BeHe₃⁹⁺ as a tall trigonal pyramid: a two-sided bound from Temple's inequality, with the next level bounded by Sturmians

An electron moves around these fixed nuclei, with positions (x, y, z) in bohr:
  1: charge 4 at (0, 0, 0.27)
  2: charge 2 at (0.46, 0, −0.73)
  3: charge 2 at (−0.23, 0.4, −0.73)
  4: charge 2 at (−0.23, −0.4, −0.73)
E is the ground-state energy. In atomic units, without the constant repulsion between the nuclei, H = −∇²/2 + V, where V is the sum over the nuclei of −(charge)/(distance from the nucleus). Write Δ for ∇².
A variational calculation with many Gaussians gives E ≈ −13.775 (computed). It guides the search, but the proof does not rely on it. The task is to bound E from both sides, without a basis set. Proved bounds are rounded outwards at each step, and the window comes from the printed bounds.

Let E₁ be the next level among states that are even in y, as the lowest one is. On these states (H − E)(H − E₁) ≥ 0, as no level lies between. For a trial state with mean ⟨H⟩ < E₁ and variance σ² = ⟨H²⟩ − ⟨H⟩², that gives
  ⟨H⟩ − σ²/(E₁ − ⟨H⟩) ≤ E ≤ ⟨H⟩ (Temple's inequality).
E₁ may be replaced by a proved lower bound that is still above ⟨H⟩, but not by a variational estimate, which is too high. So first bound E₁ from below.

Let T = (k² − ∇²)/2. By the Birman–Schwinger principle, H has as many levels below −k²/2 as −kT⁻¹V has eigenvalues above k. For one nucleus of charge Z, that operator's eigenvalues are Z/n, and its eigenfunctions are the Sturmians of shell n, which are hydrogen-like orbitals that all have the exponent k. Keep the shells n ≤ N on each nucleus, and raise its other eigenvalues to Z/(N + 1). In the inner product ⟨f|T|g⟩, that gives
  −kT⁻¹V ≤ C + F,
where the number C is the sum of Z/(N + 1) over the nuclei, and F is the sum of Z(1/n − 1/(N + 1)) times the projection on each shell that is kept. F has finite rank, so its eigenvalues are those of a small matrix of the Sturmians' overlaps. These are polynomials times exponentials, such as (1 + kR) exp(−kR) for two 1s Sturmians a distance R apart. If C plus F's second largest eigenvalue on these states is at most k, then E₁ ≥ −k²/2. Each step tries one more shell on each group of nuclei, up to N = 3, and keeps the best if it gains enough. Here are the smallest such k, rounded up, as shells are added, where N is listed for the groups of nuclei {1} and {2, 3, 4}:
  N | size of the matrix | C | k | F's two largest eigenvalues | −k²/2, rounded down
  1, 1 | 3 | 5.000 | 6.1 | 2.001, 1.090 | −18.61
  2, 1 | 6 | 4.333 | 5.5 | 2.668, 1.160 | −15.13 (kept)
  1, 2 | 10 | 4.000 | 5.59 | 2.017, 1.584 | −15.63
  3, 1 | 12 | 4.000 | 5.31 | 3.002, 1.302 | −14.10
  2, 2 | 13 | 3.333 | 5.08 | 2.696, 1.741 | −12.91 (kept)
  3, 2 | 19 | 3.000 | 4.94 | 3.036, 1.937 | −12.21 (kept)
  2, 3 | 28 | 2.833 | 4.99 | 2.809, 2.147 | −12.46
  3, 3 | 34 | 2.500 | 4.86 | 3.162, 2.355 | −11.81 (kept)
At k = 4.86, the condition was verified in interval arithmetic, which proves E₁ ≥ −11.81.

Terms that are alike share a coefficient, and are written as sums:
  Σ is over all the nuclei
  Σ_A is over nucleus 1
  Σ_B is over nuclei 2, 3 and 4
  Σ_K is over the pairs (2, 3), (2, 4) and (3, 4), 0.80 apart
  Σ_L is over the pairs (1, 2), (1, 3) and (1, 4), 1.1 apart
  Σ_U is over the triples (1, 2, 3), (1, 2, 4) and (1, 3, 4)
Inside a sum, a, b and d are the electron's distances from the first, second and third nucleus. So |∇a| = 1 and Δa = 2/a, and c = ∇a·∇b is the cosine of the angle between the directions to the two nuclei. Also r² = x² + y² + z².

Now take ψ = P, with P a combination of Slater-like functions, so that Hψ = VP − ΔP/2. The variance is the mean square of Hψ/ψ − ⟨H⟩, the deviation of the local energy. The tables of regions show where that is large, but do not steer the search. Each round scans a fixed list of functions, with exponents and constants sized from the variational calculation, skipping any that are nearly combinations of those in use. Of the candidates that do not raise ⟨H⟩ too far, it keeps the one that gives the least σ². The others shown are sampled afterwards, favouring a low σ² or ⟨H⟩ but leaving out near-ties with the one kept. These rounds are only computed, and the last state is then treated rigorously.

Using the computed E, draw an exponent at random near 0.9√(−2E), and round it. Start with equal orbitals on all the nuclei, P = Σ(exp(−4.6a)).
Then ⟨H⟩ ≈ −11.27 and σ² ≈ 77. As ⟨H⟩ is above −11.81, this gives no lower bound yet.

Round 1. The variance comes from these regions:
  region | probability | share of σ² | mean deviation there
  within 0.2 of nucleus 1 | 5% | 1% | −0.6
  within 0.2 of nucleus 2, 3 or 4 | 17% | 85% | 12
  in between | 61% | 10% | −2.3
  over 0.5 from every nucleus | 17% | 4% | −3.8
Some of the candidates have these Laplacians:
  f = Σ_K(exp(−7.5a − 7.5b)), Δf = Σ_K((−15/a − 15/b + 112.5(1 + c)) exp(−7.5a − 7.5b)).
  f = Σ_L(a exp(−4.6b)), Δf = Σ_L((2/a − 9.2a/b + 21.16a − 9.2c) exp(−4.6b)).
  f = Σ_L(exp(−3.68a − 0.92b)), Δf = Σ_L((−7.36/a − 1.84/b + 0.8464(17 + 8c)) exp(−3.68a − 0.92b)).
  f = Σ_L((b² − a²) exp(−6b)), Δf = Σ_L((12a²/b − 36b − 36a² + 24ac + 36b²) exp(−6b)).
  f = Σ_L((a − b) exp(−4.6a)), Δf = Σ_L((2/a − 2/b − 18.4 + 9.2b/a + 21.16a − 21.16b + 9.2c) exp(−4.6a)).
With the coefficients that minimize σ² for each of the 90 candidates, the results include:
  function | its coefficient | ⟨H⟩ | σ²
  Σ_U((a + b + d) exp(−1.6a − 1.6b − 1.6d)) | 6.3 | −12.60 | 4.43
  Σ_K(exp(−7.5a − 7.5b)) | −50 | −11.31 | 57.3
  Σ_L(a exp(−4.6b)) | −0.86 | −12.72 | 20.4
  Σ_L(exp(−3.68a − 0.92b)) | 20 | −13.68 | 1.97
  Σ_L((b² − a²) exp(−6b)) | 0.53 | −12.82 | 13.2
  Σ_L((a − b) exp(−4.6a)) | −0.99 | −12.09 | 64.1
Keep Σ_L(exp(−3.68a − 0.92b)). Rounded, P = Σ(exp(−4.6a)) + 20 Σ_L(exp(−3.68a − 0.92b)).
Then ⟨H⟩ ≈ −13.68 and σ² ≈ 2.0. Temple's correction is about 2.0/1.9 ≈ 1.1.

Round 2. The variance comes from these regions:
  region | probability | share of σ² | mean deviation there
  within 0.2 of nucleus 1 | 18% | 53% | −0.9
  within 0.2 of nucleus 2, 3 or 4 | under 0.5% | 5% | 0.2
  in between | 58% | 39% | 0.2
  over 0.5 from every nucleus | 24% | 3% | 0.13
Some of the candidates have these Laplacians:
  f = Σ_L((b − a) exp(−4.6b)), Δf = Σ_L((−2/a + 2/b − 18.4 + 9.2a/b − 21.16a + 21.16b + 9.2c) exp(−4.6b)).
  f = Σ_L(b exp(−4.6a)), Δf = Σ_L((2/b − 9.2b/a + 21.16b − 9.2c) exp(−4.6a)).
  f = z² exp(−6√(0.3 + r²)), Δf = (2 + 36r²z²/(0.3 + r²) + 6r²z²/((0.3 + r²)√(0.3 + r²)) − 42z²/√(0.3 + r²)) exp(−6√(0.3 + r²)).
  f = Σ_L((a² − b²) exp(−6a)), Δf = Σ_L((−36a + 12b²/a + 36a² − 36b² + 24bc) exp(−6a)).
  f = z² exp(−4.6√(0.3 + r²))/(0.3 + r²), Δf = (2/(0.3 + r²) − 32.2z²/((0.3 + r²)√(0.3 + r²)) − 14z²/(0.3 + r²)² + 21.16r²z²/(0.3 + r²)² + 23r²z²/((0.3 + r²)²√(0.3 + r²)) + 8r²z²/(0.3 + r²)³) exp(−4.6√(0.3 + r²)).
  f = Σ_K(exp(−2.3a − 4.6b) + exp(−4.6a − 2.3b)), Δf = Σ_K((−4.6/a − 9.2/b + 5.29(5 + 4c)) exp(−2.3a − 4.6b) + (−9.2/a − 4.6/b + 5.29(5 + 4c)) exp(−4.6a − 2.3b)).
With the coefficients that minimize σ² for each of the 89 candidates, the results include:
  function | its coefficient | ⟨H⟩ | σ²
  Σ_L((b − a) exp(−4.6b)) | 0.65 | −13.755 | 0.617
  Σ_L(b exp(−4.6a)) | 4.8 | −13.659 | 0.406
  z² exp(−6√(0.3 + r²)) | 140 | −13.725 | 1.71
  Σ_L((a² − b²) exp(−6a)) | −1.9 | −13.691 | 0.471
  z² exp(−4.6√(0.3 + r²))/(0.3 + r²) | 25 | −13.721 | 1.74
  Σ_K(exp(−2.3a − 4.6b) + exp(−4.6a − 2.3b)) | no gain (meaning under about 1%)
Keep Σ_L(b exp(−4.6a)). Rounded, P = Σ(exp(−4.6a)) + 30 Σ_L(exp(−3.68a − 0.92b)) + 5 Σ_L(b exp(−4.6a)).
Then ⟨H⟩ ≈ −13.66 and σ² ≈ 0.41. Temple's correction is about 0.41/1.9 ≈ 0.22.

Round 3. The variance comes from these regions:
  region | probability | share of σ² | mean deviation there
  within 0.2 of nucleus 1 | 21% | 1% | 0.05
  within 0.2 of nucleus 2, 3 or 4 | under 0.5% | 7% | −2.9
  in between | 57% | 66% | within ±0.05
  over 0.5 from every nucleus | 22% | 26% | within ±0.05
Some of the candidates have these Laplacians:
  f = Σ_K((a − b) exp(−4.6a) + (b − a) exp(−4.6b)), Δf = Σ_K((2/a − 2/b − 18.4 + 9.2b/a + 21.16a − 21.16b + 9.2c) exp(−4.6a) + (−2/a + 2/b − 18.4 + 9.2a/b − 21.16a + 21.16b + 9.2c) exp(−4.6b)).
  f = Σ_L(exp(−2.3a − 2.3b)/(a + b)), Δf = Σ_L((−4.6/(a(a + b)) − 4.6/(b(a + b)) + 10.58(1 + c)/(a + b) − 2/(a(a + b)²) − 2/(b(a + b)²) + 9.2(1 + c)/(a + b)² + 4(1 + c)/(a + b)³) exp(−2.3a − 2.3b)).
With the coefficients that minimize σ² for each of the 88 candidates, the results include:
  function | its coefficient | ⟨H⟩ | σ²
  Σ_U(exp(−1.6a − 1.6b − 1.6d)) | 13 | −13.756 | 0.141
  Σ_K((a − b) exp(−4.6a) + (b − a) exp(−4.6b)) | 0.37 | −13.732 | 0.271
  Σ_L((b − a) exp(−4.6b)) | 0.62 | −13.737 | 0.223
  Σ_L(exp(−2.3a − 2.3b)/(a + b)) | 19 | −13.698 | 0.292
Keep Σ_U(exp(−1.6a − 1.6b − 1.6d)). Rounded, P = Σ(exp(−4.6a)) + 18 Σ_L(exp(−3.68a − 0.92b)) + 4 Σ_L(b exp(−4.6a)) + 13 Σ_U(exp(−1.6a − 1.6b − 1.6d)).
Then ⟨H⟩ ≈ −13.756 and σ² ≈ 0.14. Temple's correction is about 0.14/1.9 ≈ 0.074.

Round 4. The variance comes from these regions:
  region | probability | share of σ² | mean deviation there
  within 0.2 of nucleus 1 | 18% | 16% | −0.29
  within 0.2 of nucleus 2, 3 or 4 | 1% | 5% | −0.5
  in between | 57% | 37% | −0.01
  over 0.5 from every nucleus | 24% | 42% | 0.25
Some of the candidates have these Laplacians:
  f = Σ_L(b² exp(−4.6a)), Δf = Σ_L((6 − 9.2b²/a + 21.16b² − 18.4bc) exp(−4.6a)).
  f = Σ_A(a² exp(−6a)), Δf = Σ_A((6 − 36a + 36a²) exp(−6a)).
  f = Σ_A(exp(−4.6a)/(1 + a)), Δf = Σ_A((−9.2/(a(1 + a)) + 21.16/(1 + a) − 2/(a(1 + a)²) + 9.2/(1 + a)² + 2/(1 + a)³) exp(−4.6a)).
  f = Σ_B(a exp(−4.6a)), Δf = Σ_B((2/a − 18.4 + 21.16a) exp(−4.6a)).
With the coefficients that minimize σ² for each of the 87 candidates, the results include:
  function | its coefficient | ⟨H⟩ | σ²
  Σ_L(b² exp(−4.6a)) | −2.2 | −13.7711 | 0.0339
  Σ_A(a² exp(−6a)) | −18 | −13.7674 | 0.0658
  Σ_A(exp(−4.6a)/(1 + a)) | 2.5 | −13.7654 | 0.0840
  Σ_U((a + b + d) exp(−1.6a − 1.6b − 1.6d)) | no gain
  Σ_B(a exp(−4.6a)) | 1.1 | −13.7634 | 0.117
Keep Σ_L(b² exp(−4.6a)). Rounded, P = Σ(exp(−4.6a)) + 16 Σ_L(exp(−3.68a − 0.92b)) + 7 Σ_L(b exp(−4.6a)) + 16 Σ_U(exp(−1.6a − 1.6b − 1.6d)) − 2.2 Σ_L(b² exp(−4.6a)).
Then ⟨H⟩ ≈ −13.771 and σ² ≈ 0.034. Temple's correction is about 0.034/2.0 ≈ 0.017.

Round 5. The variance comes from these regions:
  region | probability | share of σ² | mean deviation there
  within 0.2 of nucleus 1 | 18% | 13% | −0.03
  within 0.2 of nucleus 2, 3 or 4 | 1% | 14% | −0.4
  in between | 57% | 49% | −0.02
  over 0.5 from every nucleus | 24% | 24% | 0.09
Some of the candidates have these Laplacians:
  f = Σ_B(a³ exp(−4.6a)), Δf = Σ_B((12a − 36.8a² + 21.16a³) exp(−4.6a)).
  f = z exp(−4.6√(0.1 + r²))/(0.1 + r²), Δf = (−23z/((0.1 + r²)√(0.1 + r²)) − 10z/(0.1 + r²)² + 21.16r²z/(0.1 + r²)² + 23r²z/((0.1 + r²)²√(0.1 + r²)) + 8r²z/(0.1 + r²)³) exp(−4.6√(0.1 + r²)).
  f = Σ_K(ab exp(−7.5a − 7.5b)), Δf = Σ_K((2a/b + 2b/a − 15a(2 + c) − 15b(2 + c) + 2c + 112.5ab(1 + c)) exp(−7.5a − 7.5b)).
  f = Σ_A(a exp(−6a)), Δf = Σ_A((2/a − 24 + 36a) exp(−6a)).
  f = Σ_B(a exp(−6a)), Δf = Σ_B((2/a − 24 + 36a) exp(−6a)).
  f = Σ_K(ab exp(−3a − 3b)), Δf = Σ_K((2a/b + 2b/a − 6a(2 + c) − 6b(2 + c) + 2c + 18ab(1 + c)) exp(−3a − 3b)).
With the coefficients that minimize σ² for each of the 84 candidates, the results include:
  function | its coefficient | ⟨H⟩ | σ²
  Σ_B(a³ exp(−4.6a)) | no gain
  Σ_B(a exp(−4.6a)) | 0.91 | −13.7739 | 0.0178
  z exp(−4.6√(0.1 + r²))/(0.1 + r²) | 0.22 | −13.7715 | 0.0320
  Σ_K(ab exp(−7.5a − 7.5b)) | 130 | −13.7717 | 0.0302
  Σ_A(a exp(−6a)) | 2.1 | −13.7716 | 0.0265
  Σ_B(a exp(−6a)) | 1.0 | −13.7735 | 0.0200
  Σ_K(ab exp(−3a − 3b)) | 5.2 | −13.7740 | 0.0201
Keep Σ_B(a exp(−4.6a)). Rounded, P = Σ(exp(−4.6a)) + 12 Σ_L(exp(−3.68a − 0.92b)) + 5.1 Σ_L(b exp(−4.6a)) + 11 Σ_U(exp(−1.6a − 1.6b − 1.6d)) − 1.6 Σ_L(b² exp(−4.6a)) + 0.9 Σ_B(a exp(−4.6a)).
Then ⟨H⟩ ≈ −13.7738 and σ² ≈ 0.018. Temple's correction is about 0.018/2.0 ≈ 0.0090.
One more round still finds a gain, but only five rounds were planned, so stop here.

For the last state kept, integration with interval arithmetic on boxes, with separate bounds at the nuclei and far away, gives −13.77458 ≤ ⟨H⟩ ≤ −13.77297 and σ² ≤ 0.0186. Temple's correction is at most 0.0186/1.96 ≤ 0.00949, which proves −13.78407 ≤ E ≤ −13.77297, a window of 0.011.